The fourth heavy-hole miniband of a Ge/SiGe superlattice with eight layers in 28.7 nm

At zero in-plane momentum, a heavy hole's envelope u(z) has H = −(d/dz) p (d/dz) + V, with p = (38.1/m) meV nm² for a relative mass m. These model layers repeat without end:

layer | material | d (nm) | V (meV) | m
1 | Si0.3Ge0.7 | 1.2 | 210 | 0.22
2 | Ge | 6 | 0 | 0.2
3 | Si0.3Ge0.7 | 1.5 | 210 | 0.22
4 | Ge | 6 | 0 | 0.2
5 | Si0.3Ge0.7 | 0.8 | 210 | 0.22
6 | Ge | 5 | 0 | 0.2
7 | Si0.3Ge0.7 | 1.2 | 210 | 0.22
8 | Ge | 7 | 0 | 0.2

Enclose miniband 4 for all Bloch vectors, in meV.

All bounds are rounded outwards (lower ones down, upper ones up). Widths, gaps and percentages come from the printed bounds.

A free (Neumann) cut lets u jump, so it can only lower the levels. A hard (Dirichlet) one forces u = 0, and can only raise them. Neither leaves any dependence on the Bloch vector. Cutting all eight interfaces leaves boxes with levels V + p(jπ/d)², from j = 0 if free and j = 1 if hard. Here p ≈ 173.2, 190.5, 173.2, 190.5, 173.2, 190.5, 173.2, 190.5 and pπ²/d² ≈ 1187, 52.2, 760, 52.2, 2671, 75.2, 1187, 38.4. Rounded outwards, the free levels start 0, 0, 0, 0, 38 and the hard ones 39, 53, 53, 76, 154.

Cutting through the middles of layers 1, 3, 5 and 7 leaves four wells.

between layers | lowest free levels ≥ | lowest hard levels ≤
1 and 3 | 22.3, 91.0 | 35.8, 142.9
3 and 5 | 20.1, 87.1 | 37.4, 149.6
5 and 7 | 24.0, 108.9 | 52.4, 209.7
7 and 1 | 17.4, 71.6 | 28.3, 113.1

Sorted, these put miniband 4 in [24.0, 52.4] and miniband 5 above 71.6, which proves a gap between them.

Each level is certified by a count. A layer's solution with end values u and w gives ⟨H − E⟩ = a(u² + w²) − 2buw, where q = √(|E − V|/p), a = pq cot qd and b = pq/sin qd (hyperbolic if E < V). Adding these forms gives an exact Schur complement, a cyclic matrix in which neighbouring interfaces couple by −b (the last by +b if u is antiperiodic). So the levels below E number Σ ⌊qd/π⌋, over layers with E > V, plus that matrix's negative pivots (Wittrick–Williams).

By Floquet theory the bottom of miniband 4 is the fourth antiperiodic level. At E = 39.9, with p and q unrounded in the later columns:

layer | E − V | q | qd | a | b
1 | −170.1 | 0.9911 | 1.189 | 206.70 | 115.18
2 | 39.9 | 0.4577 | 2.746 | −208.73 | 226.21
3 | −170.1 | 0.9911 | 1.487 | 190.13 | 81.81
4 | 39.9 | 0.4577 | 2.746 | −208.73 | 226.21
5 | −170.1 | 0.9911 | 0.793 | 260.04 | 195.36
6 | 39.9 | 0.4577 | 2.288 | −76.08 | 115.71
7 | −170.1 | 0.9911 | 1.189 | 206.70 | 115.18
8 | 39.9 | 0.4577 | 3.204 | 1404.43 | −1407.13

From the interface before layer 1, the diagonal is 1611.13, −2.03, −18.60, −18.60, 51.31, 183.96, 130.62, 1611.13 and the corner entry −1407.13. These rounded entries have pivots 1611, −10.3, 4967, −19.9, 2617, 169, 51.6, 13.9, of the same signs as the exact ones, so the count is 1 + 2 = 3 and the bottom is above 39.9.

The top of miniband 4 is the fourth periodic level. At E = 41:

layer | E − V | q | qd | a | b
1 | −169 | 0.9879 | 1.185 | 206.33 | 115.34
2 | 41 | 0.4639 | 2.784 | −236.18 | 252.17
3 | −169 | 0.9879 | 1.482 | 189.71 | 81.98
4 | 41 | 0.4639 | 2.784 | −236.18 | 252.17
5 | −169 | 0.9879 | 0.790 | 259.77 | 195.48
6 | 41 | 0.4639 | 2.320 | −82.14 | 120.65
7 | −169 | 0.9879 | 1.185 | 206.33 | 115.34
8 | 41 | 0.4639 | 3.247 | 831.75 | −836.43

From the interface before layer 1, the diagonal is 1038.08, −29.85, −46.47, −46.47, 23.59, 177.63, 124.19, 1038.08 and the corner entry 836.43. These rounded entries have pivots 1038, −42.7, 1444, −51.1, 1267, 147, 25.5, −6.9, of the same signs as the exact ones, so the count is 1 + 3 = 4 and the top is below 41.

Bisecting on the same count gives the levels for each choice of cut:

cut at | bottom ≥ | top ≤ | excess over the last row's width | time
every interface | 0 | 76 | 7425% | –
every barrier | 24.0 | 52.4 | 2712% | 0.8 s
middle of layer 1 only | 39.91 | 40.99 | 6.9% | 0.1 s on average
middle of layer 2 only | 30.8 | 81.5 | 4920% | –
middle of layer 3 only | 39.05 | 41.61 | 153% | –
middle of layer 4 only | 33.0 | 83.1 | 4860% | –
middle of layer 5 only | 31.2 | 44.8 | 1247% | –
middle of layer 6 only | 38.0 | 82.4 | 4296% | –
middle of layer 7 only | 36.29 | 44.74 | 737% | –
middle of layer 8 only | 31.5 | 82.5 | 4950% | –
no cut | 39.98 | 40.99 | – | 0.1 s

The free cut in layer 5 loses about 8.8 at the bottom. Adding γu² just after it and subtracting γu² just before it changes nothing in the uncut crystal, but makes the bound 37.91 at γ = 170, 39.98 at γ = 330 and 37.47 at γ = 660 meV nm. These γ are chosen from the uncut crystal's edge state, as about half, once and twice its p(du/dz)/u ≈ 332 there.

With no cut, the bottom is also at most 39.99 and the top at least 40.98, so the width lies in [0.99, 1.01]. Miniband 3 ends in [30.86, 30.87], so the gap below lies in [9.11, 9.13]. Miniband 5 starts in [83.10, 83.11], so the gap above lies in [42.11, 42.13].